Exactly solvable pieces for the spin-1/2 Heisenberg model on the stacked Shastry–Sutherland lattice, J = (1/3, 1/2, 1)

Spins 1/2 sit on the infinite stacked Shastry–Sutherland lattice (identical layers directly above each other). Its 3D cell has four sites (A1 to A4), and A3(0,−1,0) is A3 shifted by (0,−1,0) cells. Each cell's 14 bonds form three symmetry classes:
class 1, J₁ = 1/3: A1–A3, A1–A3(0,−1,0), A1–A4, A1–A4(1,0,0), A2–A3, A2–A3(−1,0,0), A2–A4, A2–A4(0,1,0) (in a layer, making sheets)
class 2, J₂ = 1/2: A1–A2, A3–A4(1,1,0) (in a layer, making dimers)
class 3, J₃ = 1: A1–A1(0,0,1), A2–A2(0,0,1), A3–A3(0,0,1), A4–A4(0,0,1) (between layers, making chains)
H = Σ J Sᵢ·Sⱼ counts each bond once, with ħ = 1. Bound the ground-state energy per site, e.

Decimal bounds are rounded outwards (lower ones down, upper ones up). Gaps and percentages come from the printed numbers.

Let cₖ be the mean of ⟨S·S⟩ over class k. The classes have 2, 1/2 and 1 bonds per site, so e = (2/3)c₁ + (1/4)c₂ + c₃. An operator inequality on a small piece, averaged over its symmetry copies, constrains c₁, c₂ and c₃ in any state. Minimizing e under such constraints gives a lower bound. A piece's sites are numbered as listed, and a sum of spins shares its letter with its quantum number.

Single bonds allow −3/4 ≤ c₁, c₂, c₃ ≤ 1/4, so e ≥ −23/16, with the optimum c = (−3/4, −3/4, −3/4).

Stars.
(a) On the three-arm star {A1, A2, A1(0,0,1), A1(0,0,−1)}, K = S₂+S₃+S₄ and T = S₁+K give S₁·K = (1/2)T(T+1) − (1/2)K(K+1) − 3/8, with minimum −5/4 at (K, T) = (3/2, 1) (next −3/4 at (1/2, 0), then 1/4 at (1/2, 1)). Its bonds 1–2 (class 2) and 1–3, 1–4 (class 3) give c₂ + 2c₃ ≥ −5/4, which the last optimum's −9/4 violates.
(b) On the four-arm star {A1, A3, A4, A1(0,0,1), A1(0,0,−1)}, K = S₂+S₃+S₄+S₅ and T = S₁+K give S₁·K = (1/2)T(T+1) − (1/2)K(K+1) − 3/8, with minimum −3/2 at (K, T) = (2, 3/2) (next −1 at (1, 1/2), then 0 at (0, 1/2)). Its bonds 1–2, 1–3 (class 1) and 1–4, 1–5 (class 3) give 2c₁ + 2c₃ ≥ −3/2, which the last optimum's −3 violates.
(c) The four-arm star {A1, A2, A3, A1(0,0,1), A1(0,0,−1)} has the levels of (b). Its bonds 1–3 (class 1), 1–2 (class 2) and 1–4, 1–5 (class 3) give c₁ + c₂ + 2c₃ ≥ −3/2, which the last optimum's −3 violates.
By (a), (b) and (c), e = (1/12)(c₂ + 2c₃) + (1/4)(2c₁ + 2c₃) + (1/6)(c₁ + c₂ + 2c₃) ≥ −5/48 − 3/8 − 1/4 = −35/48, now at c = (−1/4, −1/4, −1/2).

Simplices gain nothing, as c = (−1/4, −1/4, −1/2) still satisfies the one inequality kept for these pieces: 2c₁ + c₂ ≥ −3/4, from equal weights on the triangle {A1, A2, A4}.

Complete multipartite pieces gain nothing, as c = (−1/4, −1/4, −1/2) still satisfies all 3 inequalities kept for these pieces, which aren't listed here.

Pieces with weighted inner bonds.
(d) On the 5-site piece {A1, A1(0,0,1), A1(0,0,−1), A2, A3}, K = S₄+S₅, L = S₂+S₃+K and T = S₁+L give 2S₁·L + S₄·S₅ = T(T+1) − L(L+1) + (1/2)K(K+1) − 3/2, with minimum −11/4 at (K, L, T) = (0, 1, 1/2) and (1, 2, 3/2) (next −7/4 at (1, 1, 1/2)). Its bonds 1–5, 4–5 (class 1), 1–4 (class 2) and 1–2, 1–3 (class 3), counted with their weights, give 3c₁ + 2c₂ + 4c₃ ≥ −11/4, which the last optimum's −13/4 violates.
(e) The 5-site piece {A1, A1(0,0,1), A1(0,0,−1), A3(0,−1,0), A4(1,0,0)} has the levels of (d). Its bonds 1–4, 1–5 (class 1), 4–5 (class 2) and 1–2, 1–3 (class 3), counted with their weights, give 4c₁ + c₂ + 4c₃ ≥ −11/4, which the last optimum's −13/4 violates.
The new optimum also rests on a piece of an earlier kind.
(f) On the two-arm star {A1, A1(0,0,1), A1(0,0,−1)}, K = S₂+S₃ and T = S₁+K give S₁·K = (1/2)T(T+1) − (1/2)K(K+1) − 3/8, with minimum −1 at (K, T) = (1, 1/2) (next 0 at (0, 1/2), then 1/2 at (1, 3/2)). Its two bonds of class 3 give 2c₃ ≥ −1, which the last optimum's −1 just meets.
By (f), (d) and (e), e = (2/15)(2c₃) + (1/15)(3c₁ + 2c₂ + 4c₃) + (7/60)(4c₁ + c₂ + 4c₃) ≥ −2/15 − 11/60 − 77/240 = −51/80, now at c = (−3/20, −3/20, −1/2).

Trial states give upper bounds.
Point the spins in a plane, with A1 at 0°, A2 at 90°, A3 at 225°, A4 at 225°, and turn them by 0°, 90° and 180° per cell along the three axes. Then c₁ = (1/4)cos 135°, c₂ = (1/4)cos 90° and c₃ = (1/4)cos 180°, so e ≤ −0.3678.
Put A3 and A4 down and A1 and A2 up, reversing with each step along the third axis. Then 8 of 8, 0 of 2 and 4 of 4 bonds are antiparallel, so c = (−1/4, 1/4, −1/4) and e ≤ −17/48 < −0.3541.
On each antiparallel bond of class 3, with i up and j down, now apply exp(−2iθ SˣᵢSʸⱼ), and write s = sin θ, u = cos θ. These gates commute, and a partner of spin S shortens a site's mean spin by u^(2S). Summing 2S over a site's partners gives m = 2. With g = uᵐ⁻¹, a gated bond's ⟨S·S⟩ is multiplied by gᵢgⱼ + s(gᵢ + gⱼ), and any other's by u^(2S) for each partner that its ends don't share:
  c₁ = −(1/4)u⁴
  c₂ = (1/4)u⁴
  c₃ = −(1/4)u² − (1/2)su
At s = 0.42, c ≈ (−0.1696, 0.1696, −0.3965) and e ≤ −0.4671.
Or isolate the bonds {A1, A1(0,0,1)}, {A2, A2(0,0,1)}, {A3, A3(0,0,1)} and {A4, A4(0,0,1)}, repeated by (1,0,0), (0,1,0) and (0,0,2). Rotation-averaged ground states make all other bonds vanish. So e ≤ (−4 × 3/4)/8 = −3/8 = −0.375.

Each row keeps the pieces above it, except in the last column. Gaps run from the exact fractions above to the −0.4671 of the gated state, relative to its magnitude.
pieces added | inequalities kept for these pieces (the strongest for each left side) | e ≥ | gap | e ≥ from these and single bonds
single bonds | 6 | −1.4375 | 208% | −1.4375
stars | 16 | −0.7292 | 56% | −0.7292
simplices | 1 | −0.7292 | 56% | −1.0209
complete multipartite pieces | 3 | −0.7292 | 56% | −0.9792
pieces with weighted inner bonds | 57 | −0.6375 | 36% | −0.7042
The last column also rests on:
  2c₂ + 2c₃ ≥ −2, from equal weights on the square {A1, A2(0,0,1), A2, A1(0,0,1)} (opposite corners first)
  2c₁ + 2c₃ ≥ −2, from equal weights on the square {A1, A3(0,0,1), A3, A1(0,0,1)} (opposite corners first)
  for simplices, e = (1/12)(−c₂) + c₃ + (1/3)(2c₁ + c₂) ≥ −1/48 − 3/4 − 1/4 = −49/48
  for complete multipartite pieces, e = (1/12)c₃ + (1/8)(2c₂ + 2c₃) + (1/3)(2c₁ + 2c₃) ≥ −1/16 − 1/4 − 2/3 = −47/48
  for pieces with weighted inner bonds, e = (4/15)c₃ + (1/15)(3c₁ + 2c₂ + 4c₃) + (7/60)(4c₁ + c₂ + 4c₃) ≥ −1/5 − 11/60 − 77/240 = −169/240
Of the inequalities kept in all rows together, 68 aren't printed above, as no bound in the table needs them.

So −0.6375 ≤ e ≤ −0.4671. The gated state leaves slack 0.2070 in (f), 0.9944 in (d) and 0.6552 in (e). Multiplied by 2/15, 1/15 and 7/60, that is 16%, 39% and 45% of the gap of 0.1704. With e ≤ −0.4671, single bonds and the lettered inequalities force −0.662 ≤ c₁ ≤ 0.144; −0.500 ≤ c₃ ≤ 0.139.

Varying J₁ alone also uses:
  8c₁ + c₂ ≥ −11/4, from weights 2 (1–2, 1–3, 1–4, 1–5) and 1 (4–5) on the 5-site piece {A1, A3, A4, A3(0,−1,0), A4(1,0,0)}
  8c₁ + c₂ + 4c₃ ≥ −15/4, from weights 2 (1–2, 1–3, 1–4, 1–5, 1–6, 1–7) and 1 (6–7) on the 7-site piece {A1, A3, A4, A1(0,0,1), A1(0,0,−1), A3(0,−1,0), A4(1,0,0)}
The bound is then a broken line:
J₁ | optimal c | e ≥
0 to 3/16 | (−1/12, −1/4, −1/2) | −9/16 − (1/6)J₁
3/16 to 1/2 | (−3/20, −3/20, −1/2) | −43/80 − (3/10)J₁
1/2 to 1 | (−1/4, 1/12, −11/24) | −7/16 − (1/2)J₁
1 to 2 | (−3/8, 1/4, −1/4) | −3/16 − (3/4)J₁